Weighted clusters for the spin-1/2 ring-exchange model on a modulated square-octagon lattice, J = (1, 1, 0.3, 0.4), K = 0.05

Spins 1/2 sit on an infinite square-octagon lattice with a periodic pattern of couplings. Its 2D cell has four sites (A1, A2, B1, B2), and B1(0,−1) is B1 shifted by (0,−1) cells. Each cell's six bonds form four symmetry classes:
class 1, J₁ = 1: A1–A2 (making dimers)
class 2, J₂ = 1: A1–B2, A2–B1 (making dimers)
class 3, J₃ = 0.3: B1–B2 (making dimers)
class 4, J₄ = 0.4: A1–B1(0,−1), A2–B2(−1,0) (making dimers)
H = Σ J Sᵢ·Sⱼ + K Σ R counts each bond once, with K = 0.05 and ħ = 1. Each cell has a term R on the ring A1–A2–B1–B2. It is the cyclic permutation of the four spins plus its inverse. Bound the ground-state energy per site, e.

Bounds are rounded outwards (lower ones down, upper ones up). Unless stated otherwise, gaps and percentages come from the printed numbers.

Let c₁, c₂, c₃, c₄ be the means of ⟨S·S⟩ over each class and r that of ⟨R⟩ over the rings. Then e = 0.25 c₁ + 0.5 c₂ + 0.075 c₃ + 0.2 c₄ + 0.0125 r. One bond has S·S = −3/4, 1/4 at total spin 0, 1, with levels −0.75, 0.25 in classes 1 and 2; −0.225, 0.075 in class 3; −0.3, 0.1 in class 4. R lies between −2 and 2. Term by term, e ≥ −(3/4) × 0.75 − (1/4) × 0.225 − (1/2) × 0.3 − (1/4) × 0.1 > −0.7938.

Any state bounds e from above. These repeat a unit along the given cell vectors, perhaps with commuting or disjoint gates on top, so that interval arithmetic can evaluate them on the infinite lattice.
optimized unit | repeated by | e ≤
eight unentangled spins | (1,1) (1,−1) | −0.2562
one 16-site cluster | (2,0) (0,2) | −0.4076
one 16-site cluster joined by four 4-site gates | (2,−2) (1,1) | −0.4103

For Anderson's cluster bound, spread one cell's total couplings, 1 for c₁, 2 for c₂, 0.3 for c₃, 0.8 for c₄ and 0.05 for r, over the matching terms in a cluster, to make an operator W. Averaged over its symmetry copies, ⟨W⟩ = 4e in the ground state, so e ≥ λ/4 for its lowest eigenvalue λ. The weights can be tuned, and other terms added with weights that cancel over equivalent places, since neither changes that average. These are five of 46 clusters tried with tuned weights, each the best trade-off of bound and simplicity in its size range, except IV, picked as a weaker contrast:
I, A1 with its three neighbours and three further sites: A1, B1(0,−1), A2, B2, B1, A2(1,0), B2(−1,0)
II, A1 with its three neighbours and five further sites: A1, B1(0,−1), A2, B2, B1, A2(0,−1), A2(1,0), B2(−1,0), B2(0,−1)
III, A1 with its three neighbours and seven further sites: A1, B1(0,−1), A2, B2, B1, A2(0,−1), A2(1,0), B2(−1,0), B2(0,−1), A1(0,−1), B2(−1,−1)
IV, an octagon with four of its eight neighbours: A1, A2, B2(−1,0), A1(−1,0), B1(−1,−1), B2(−1,−1), A2(0,−1), B1(0,−1), A1(−1,−1), A2(−1,−1), B1, B2
V, a class-4 bond with its four neighbours and seven further sites: A1, B1(0,−1), A2(0,−1), A2, B2(0,−1), B2, A1(0,−1), B1, A2(1,−1), A2(1,0), B2(−1,−1), B2(−1,0), A1(−1,−1)

The table has certified lower bounds on e, with the number of free weights in brackets. The gap is from a row's best bound to the best trial state's energy, relative to 0.4134, that state's depth below the infinite-temperature energy 0.003125.
cluster | sites | bonds by class | equal weights | tuned weights | added pair terms | added four-site terms | gap | seconds
I | 7 | 1+2+1+3 | −0.4292 | −0.4274 (3) | −0.4267 (7) | −0.4267 (25) | 4.0% | 0.1
II | 9 | 1+3+2+3 | −0.4429 | −0.4212 (5) | −0.4195 (12) | −0.4194 (33) | 2.2% | 0.6
III | 11 | 2+4+2+4 | −0.4279 | −0.4201 (9) | −0.4176 (24) | not run | 1.8% | 0.7
IV | 12 | 2+6+2+4 | −0.4446 | −0.4266 (6) | −0.4249 (10) | not run | 3.5% | 0.9
V | 13 | 2+5+2+5 | −0.4413 | −0.4190 (11) | −0.4168 (39) | not run | 1.6% | 8
On V, tuned weights close 72% of the gap from −0.4413 and added pair terms 7.1%. The 11 sites of III beat the 12 of IV by 0.0073.

Number the sites of V from 1 to 13. Each row's terms share its weight evenly.
for | terms | equal weight | mean in a ground state of that W | tuned weight
c₁ | 1–4 | 0.5 | −0.409 | 0.67
c₁ | 3–7 | 0.5 | −0.462 | 0.33
c₂ | 1–6 | 0.4 | −0.466 | 0.78
c₂ | 2–3 | 0.4 | −0.490 | 0.64
c₂ | 4–8 | 0.4 | −0.515 | 0.41
c₂ | 5–7 | 0.4 | −0.468 | 0.15
c₂ | 11–13 | 0.4 | −0.741 | 0.02
c₃ | 2–5 | 0.15 | −0.313 | 0.16
c₃ | 6–8 | 0.15 | −0.315 | 0.14
c₄ | 1–2 | 0.16 | −0.218 | 0.42
c₄ | 3–11 | 0.16 | −0.083 | 0.17
c₄ | 4–12 | 0.16 | −0.245 | 0.09
c₄ | 5–9 | 0.16 | −0.415 | 0.03
c₄ | 6–10 | 0.16 | −0.408 | 0.09
r | 1–4–8–6 | 0.025 | 1.048 | 0.04
r | 7–3–2–5 | 0.025 | 1.167 | 0.01
Equal weights let c₂ be −0.741 on 11–13 but −0.466 on the equivalent 1–6. Tuning gives these two terms the weights 0.020 and 0.78, and both means become −0.593 in a mixture of the tuned W's lowest states. For total Sᶻ = 1/2, 3/2, 5/2, 7/2, 9/2, W's lowest levels are −1.6759, −1.6718, −1.6487, −1.4875, −1.2183, and no other sector goes below the least of them. With these rounded weights, interval Cholesky factorization proves W ≥ −1.6760, so e ≥ −0.4190.

That optimum still tells apart operators that the lattice makes equivalent. Added terms equalize the sets (a), (b) and (c) in turn, each the best of up to four tried, using five of the 28 further free weights.
set | added terms | mean just before its turn | weight
(a) | S·S on 3–4 | −0.092 | 0.04
(a) | S·S on 7–13 | −0.155 | −0.03
(a) | S·S on 9–10 | −0.448 | −0.01
(b) | S·S on 1–5 | 0.105 | 0
(b) | S·S on 2–9 | 0.094 | −0.06
(b) | S·S on 8–10 | 0.135 | 0.06
(c) | S·S on 5–6 | −0.124 | 0.01
(c) | S·S on 11–12 | −0.222 | −0.01
The 16 earlier weights are now 0.69, 0.31, 0.85, 0.64, 0.41, 0.08, 0.02, 0.11, 0.19, 0.38, 0.19, 0.08, 0.01, 0.14, 0.06, −0.01. With this rounding, W ≥ −1.6711, so e ≥ −0.4178, a gain of 0.0012. With unrounded weights, the three steps bring 66.7%, 22.6% and 10.7% of the gain. The table's −0.4168 comes from a separate certificate, with all 39 free weights tuned to seven decimals.

The best lower bound is the table's entry for V with added pair terms, whose certificate isn't printed. So −0.4168 ≤ e ≤ −0.4103, which is 0.1541 to 0.1606 below the unentangled state's −0.2562. Diagonalizing 20 sites with periods (2,−3) (1,1) gives an uncertified −0.4214, which the lower bound rules out for the infinite lattice.
uncertified mean | optimum of cluster V | best trial state | difference × coefficient in e
c₁ | −0.3263 | −0.3030 | 0.0058
c₂ | −0.5973 | −0.6361 | −0.0194
c₃ | −0.2985 | −0.2972 | 0.0001
c₄ | −0.1621 | −0.0789 | 0.0166
r | 1.4627 | 1.7233 | 0.0033
The last column adds up to 0.0064, which differs from cluster V's gap of 0.0065 owing to rounding.

Retuning cluster V, without added terms, at other values of K gives these bounds, beside some of its uncertified means:
K | e ≥ | r
−0.55 | −0.6971 | 1.96
−0.35 | −0.5999 | 1.93
−0.15 | −0.5049 | 1.85
0.25 | −0.4065 | −1.03
0.45 | −0.4833 | −1.79
0.85 | −0.6721 | −1.94
Used as a trial state at another K, the original ground state has energy e + (0.25 r)(K − 0.05), which can't be below that row's bound. Since e ≤ −0.4103, K = 0.25 gives r ≥ (−0.4065 + 0.4103)/0.05 ≥ 0.076 and K = −0.15 gives r ≤ (−0.5049 + 0.4103)/(−0.05) ≤ 1.892.